CO₃²⁹⁺ as a rectangle: a lower bound from the local energy, built term by term

An electron moves around these fixed nuclei, with positions (x, y, z) in bohr:
  1: charge 6 at (0.164, 0.117, 0)
  2: charge 8 at (0.164, −0.083, 0)
  3: charge 8 at (−0.116, 0.117, 0)
  4: charge 8 at (−0.116, −0.083, 0)
E is the ground-state energy. In atomic units, without the constant repulsion between the nuclei, H = −∇²/2 + V, where V is the sum over the nuclei of −(charge)/(distance from the nucleus). Write Δ for ∇².
A variational calculation with many Gaussians gives E ≈ −131.1 (computed). The task is to prove a lower bound without a basis set.

Terms that are alike share a coefficient, and are written as sums:
  Σ_A is over nucleus 1
  Σ_B is over nucleus 2
  Σ_C is over nucleus 3
  Σ_D is over nucleus 4
  Σ_K is over the pair (1, 2), 0.20 apart
  Σ_L is over the pair (3, 4), 0.20 apart
  Σ_M is over the pair (1, 3), 0.28 apart
  Σ_O is over the pair (1, 4), 0.34 apart
Inside a sum, a is the electron's distance from the first nucleus and b from the second. So |∇a| = 1 and Δa = 2/a, and c = ∇a·∇b is the cosine of the angle between the directions to the two nuclei. Also r² = x² + y² + z².

The local energy of φ = exp(−S) is
  W = Hφ/φ = V + ΔS/2 − |∇S|²/2.
For any state ψ, integration by parts gives ⟨ψ|H − W|ψ⟩ = ∫|∇ψ − ψ∇φ/φ|²/2 ≥ 0, so E ≥ inf W (Barta's inequality). Here S must be finite inside the region. It may have cusps, but no kink across a surface, which would add a delta function to W. W is concave in the coefficients of S, so optimizing them is a convex problem with one constraint for each configuration, and only a few constraints are active. Adding a multiple of f to S changes W at the rate Δf/2 − ∇S·∇f. It can raise the best bound by at most its coefficient times the sum of these rates, weighted by the active constraints' Lagrange multipliers. Limits are for ε → 0⁺. Where W diverges, the constraint is that its leading coefficient is not negative, and the rates are those of that coefficient. The rates use the printed coefficients. Multipliers and optimized values are only computed. The multipliers add up to 1, apart from those where W diverges, and negligible ones are left out. “Proved” means that W ≥ the bound was verified for all configurations by interval arithmetic on boxes, with 1/r as a coordinate far away, and with each pole bounded through its coefficient. Proved bounds are rounded down, and the gaps and their percentages come from the bounds and E as printed.

Start with S = α Σ_A(a) + β Σ_B(a) + γ Σ_C(a) + δ Σ_D(a), a product of orbitals on all the nuclei. W's poles at the nuclei must not be negative, so α ≥ 6, β ≥ 8, γ ≥ 8 and δ ≥ 8. But far away all the ∇a are parallel, so |∇S|² tends to at least 900, and the best bound is only −450. S needs each cusp only near its own nucleus.

Each new term comes from a scan of simple ones, with additive constants sized from the variational calculation. Every candidate in turn is added, with all the coefficients roughly optimized, and one is picked by how close its bound comes to the computed E, with a penalty for a long formula. The other candidates shown are sampled afterwards, favouring those that gain, but leaving out any that beat it or nearly tie. Pairs of the candidates shown are tried too, though some may be skipped. A pair is kept only if it looks clearly better than those tried that include the term picked and have no tiny coefficient. The search also tries dropping a term that it added earlier, or changing any additive constant in it. These tries are reported only when they are adopted.

Round 1. About 410 candidates are tried for a term ηf, including these:
  f = z²/(0.02 + r²), Δf = 2/(0.02 + r²) − 14z²/(0.02 + r²)² + 8r²z²/(0.02 + r²)³.
  f = ln(0.5 Σ_A(exp(−6a)) + Σ_B(exp(−6a)) + Σ_C(exp(−6a)) + Σ_D(exp(−6a))).
  f = Σ_K(ab/(a + b)), Δf = Σ_K(2a/(b(a + b)) + 2b/(a(a + b)) + 2c/(a + b) − 2a(2 + c)/(a + b)² − 2b(2 + c)/(a + b)² + 4ab(1 + c)/(a + b)³).
  f = Σ_O(ln(0.05 + ab)), Δf = Σ_O(2a/(b(0.05 + ab)) + 2b/(a(0.05 + ab)) + 2c/(0.05 + ab) − a²/(0.05 + ab)² − b²/(0.05 + ab)² − 2abc/(0.05 + ab)²).
With all the coefficients optimized again:
  f | best η | bound
  z²/(0.02 + r²) | no gain (meaning under about 1% of what is left to gain)
  ln(0.5 Σ_A(exp(−6a)) + Σ_B(exp(−6a)) + Σ_C(exp(−6a)) + Σ_D(exp(−6a))) | −2.1 | −135
  Σ_K(ab/(a + b)) | 8.5 | −317
  Σ_O(ln(0.05 + ab)) | 2.8 | −162
Keep ln(0.5 Σ_A(exp(−6a)) + Σ_B(exp(−6a)) + Σ_C(exp(−6a)) + Σ_D(exp(−6a))), so that S = α Σ_A(a) + β Σ_B(a) + γ Σ_C(a) + δ Σ_D(a) + η ln(0.5 Σ_A(exp(−6a)) + Σ_B(exp(−6a)) + Σ_C(exp(−6a)) + Σ_D(exp(−6a))).
With η = −2.06, δ = 0.6, γ = 0.1, β = −0.26 and α = 0.76, E ≥ −135.1 is proved, which leaves a gap of 4.0 to the computed E.
At the optimum, the active constraints are:
  (1) (−0.052, 0.006, 0.095), 0.15 from nucleus 4: multiplier 0.7
  (2) (−0.15, −0.14, 0), 0.066 from nucleus 4: multiplier 0.1
  (3) (0.21, 0.14, 0), 0.051 from nucleus 1: multiplier 0.08
  (4) (−0.154, 0.139, 0), 0.044 from nucleus 3: multiplier 0.07
  (5) (0.191, −0.113, 0), 0.040 from nucleus 2: multiplier 0.05

Round 2. About 370 candidates are tried for a term ζf, including these:
  f = Σ_B(a²/(0.5 + a)), Δf = Σ_B(6/(0.5 + a) − 6a/(0.5 + a)² + 2a²/(0.5 + a)³).
  f = Σ_L(1/(a + b)), Δf = Σ_L(−2/(a(a + b)²) − 2/(b(a + b)²) + 4(1 + c)/(a + b)³).
  f = y²/√(1/200 + r²), Δf = −7y²/((1/200 + r²)√(1/200 + r²)) + 3r²y²/((1/200 + r²)²√(1/200 + r²)) + 2/√(1/200 + r²).
  f = √(0.05 + r²), Δf = 3/√(0.05 + r²) − r²/((0.05 + r²)√(0.05 + r²)).
With all the coefficients optimized again:
  f | rates at (1), (2), (3), (4), (5) | weighted sum | best ζ | bound
  Σ_B(a²/(0.5 + a)) | 1.5, −3.1, −1.9, −6.3, 3.3 | 0.31 | 0.57 | −135.0
  Σ_L(1/(a + b)) | 45, 160, 43, 90, 45 | 59 | 0.011 | −134.5
  y²/√(1/200 + r²) | 7.7, −8.5, −2.9, −4.6, −3.8 | 3.8 | 0.10 | −134.8
  √(0.05 + r²) | 2.9, −4.2, −5.5, −4.2, −4.6 | 0.65 | 4.5 | −133.2
Keep √(0.05 + r²), so that S = α Σ_A(a) + β Σ_B(a) + γ Σ_C(a) + δ Σ_D(a) + η ln(0.5 Σ_A(exp(−6a)) + Σ_B(exp(−6a)) + Σ_C(exp(−6a)) + Σ_D(exp(−6a))) + ζ√(0.05 + r²).
With ζ = 4.5, η = −2.47, δ = −1.2, γ = −1.47, β = −2.07 and α = 0.02, E ≥ −133.2 is proved, which leaves a gap of 2.1.
At the optimum, the active constraints are:
  (1) (−0.096, 0.018, 0.06), 0.12 from nuclei 3 and 4: multiplier 0.56
  (2) (0.228, 0.111, 0.075), 0.099 from nucleus 1: multiplier 0.35
  (3) (−0.09, −0.17, 0), 0.091 from nucleus 4: multiplier 0.05
  (4) (0.18, −0.11, 0), 0.031 from nucleus 2: multiplier 0.04

Round 3. About 370 candidates are tried for a term κf, including these:
  f = Σ_L((a − b)²), Δf = Σ_L(12 − 4a/b − 4b/a − 4c).
  f = Σ_M(ln(0.05 + (a − b)²)), Δf = Σ_M(4(a − b)/(a(0.05 + (a − b)²)) − 4(a − b)/(b(0.05 + (a − b)²)) + 4(1 − c)/(0.05 + (a − b)²) + 8(a − b)²(c − 1)/(0.05 + (a − b)²)²).
  f = Σ_L((a − b)⁴), Δf = Σ_L(8(a − b)³/a − 8(a − b)³/b + 24(1 − c)(a − b)²).
  f = Σ_O(ln(0.05 + (a − b)²)), Δf = Σ_O(4(a − b)/(a(0.05 + (a − b)²)) − 4(a − b)/(b(0.05 + (a − b)²)) + 4(1 − c)/(0.05 + (a − b)²) + 8(a − b)²(c − 1)/(0.05 + (a − b)²)²).
With all the coefficients optimized again:
  f | rates at (1), (2), (3), (4) | weighted sum | best κ | bound
  Σ_L((a − b)²) | 2.9, 0.14, −3.1, −0.35 | 1.5 | 0.25 | −132.90
  Σ_M(ln(0.05 + (a − b)²)) | −15, −31, 13, −9.4 | −19 | −0.038 | −132.60
  Σ_L((a − b)⁴) | 0.000049, 0.0033, −0.24, 0.0031 | −0.011 | no gain
  Σ_O(ln(0.05 + (a − b)²)) | −8.4, −36, −30, 28 | −18 | −0.029 | −132.81
Keep Σ_M(ln(0.05 + (a − b)²)), so that S = α Σ_A(a) + β Σ_B(a) + γ Σ_C(a) + δ Σ_D(a) + η ln(0.5 Σ_A(exp(−6a)) + Σ_B(exp(−6a)) + Σ_C(exp(−6a)) + Σ_D(exp(−6a))) + ζ√(0.05 + r²) + κ Σ_M(ln(0.05 + (a − b)²)).
With κ = −0.04, ζ = 5, η = −2.43, δ = −1.28, γ = −1.59, β = −1.94 and α = −0.14, E ≥ −132.66 is proved, which leaves a gap of 1.6.
At the optimum, the active constraints are:
  (1) (−0.081, 0.015, 0.001), 0.10 from nucleus 4: multiplier 0.32
  (2) (0.01, 0.07, 0.14), 0.19 from nucleus 3: multiplier 0.31
  (3) (0.25, 0.16, 0), 0.096 from nucleus 1: multiplier 0.22
  (4) (−0.138, −0.091, 0.066), 0.070 from nucleus 4: multiplier 0.11
  (5) (0.17, −0.1, 0), 0.018 from nucleus 2: multiplier 0.03
  (6) (−0.12, −0.15, 0), 0.067 from nucleus 4: multiplier 0.01

Round 4. About 360 candidates are tried for a term νf, including these:
  f = x²/(0.02 + r²), Δf = 2/(0.02 + r²) − 14x²/(0.02 + r²)² + 8r²x²/(0.02 + r²)³.
  f = ln(Σ_A(exp(−8a)) + 10 Σ_B(exp(−8a)) + Σ_C(exp(−8a)) + Σ_D(exp(−8a))).
  f = x²/(1/200 + r²), Δf = 2/(1/200 + r²) − 14x²/(1/200 + r²)² + 8r²x²/(1/200 + r²)³.
  f = Σ_A(a²/(0.2 + a)), Δf = Σ_A(6/(0.2 + a) − 6a/(0.2 + a)² + 2a²/(0.2 + a)³).
With all the coefficients optimized again:
  f | rates at (1), (2), (3), (4), (5), (6) | weighted sum | best ν | bound
  x²/(0.02 + r²) | −16, 22, −18, −17, −19, 3.8 | −4.7 | −0.016 | −132.56
  ln(Σ_A(exp(−8a)) + 10 Σ_B(exp(−8a)) + Σ_C(exp(−8a)) + Σ_D(exp(−8a))) | −23.4, 22.8, 50.5, 18.8, −335, 19.4 | 2.9 | 0.056 | −132.48
  x²/(1/200 + r²) | −140, 33, −13, −14, −13, 12 | −39 | −0.0033 | −132.52
  Σ_A(a²/(0.2 + a)) | 3.7, 0.93, 0.22, −4.7, −4.0, −6.7 | 0.82 | 0.64 | −132.25
Keep Σ_A(a²/(0.2 + a)), so that S = α Σ_A(a) + β Σ_B(a) + γ Σ_C(a) + δ Σ_D(a) + η ln(0.5 Σ_A(exp(−6a)) + Σ_B(exp(−6a)) + Σ_C(exp(−6a)) + Σ_D(exp(−6a))) + ζ√(0.05 + r²) + κ Σ_M(ln(0.05 + (a − b)²)) + ν Σ_A(a²/(0.2 + a)).
With ν = 0.6, κ = −0.034, ζ = 5, η = −2.435, δ = −1.21, γ = −1.626, β = −1.97 and α = −0.64, E ≥ −132.28 is proved, which leaves a gap of 1.2.

So far, S = −0.64 Σ_A(a) − 1.97 Σ_B(a) − 1.626 Σ_C(a) − 1.21 Σ_D(a) − 2.435 ln(0.5 Σ_A(exp(−6a)) + Σ_B(exp(−6a)) + Σ_C(exp(−6a)) + Σ_D(exp(−6a))) + 5√(0.05 + r²) − 0.034 Σ_M(ln(0.05 + (a − b)²)) + 0.6 Σ_A(a²/(0.2 + a))
gives E ≥ −132.28. The gap is 0.90% of the binding energy, −E.

The search went further. Those steps are left out, as each gained little or was not proved, but they did lead to a better bound. The best one proved is E ≥ −132.15, which leaves a gap of 1.1, and comes from
  S = −0.667 Σ_A(a) − 2.1 Σ_B(a) − 1.65 Σ_C(a) − 1.26 Σ_D(a) − 2.466 ln(0.5 Σ_A(exp(−6a)) + Σ_B(exp(−6a)) + Σ_C(exp(−6a)) + Σ_D(exp(−6a))) + 5.2√(0.05 + r²) − 0.032 Σ_M(ln(0.05 + (a − b)²)) + 0.6 Σ_A(a²/(0.2 + a)) − 0.02 Σ_L(ln(0.02 + ab)).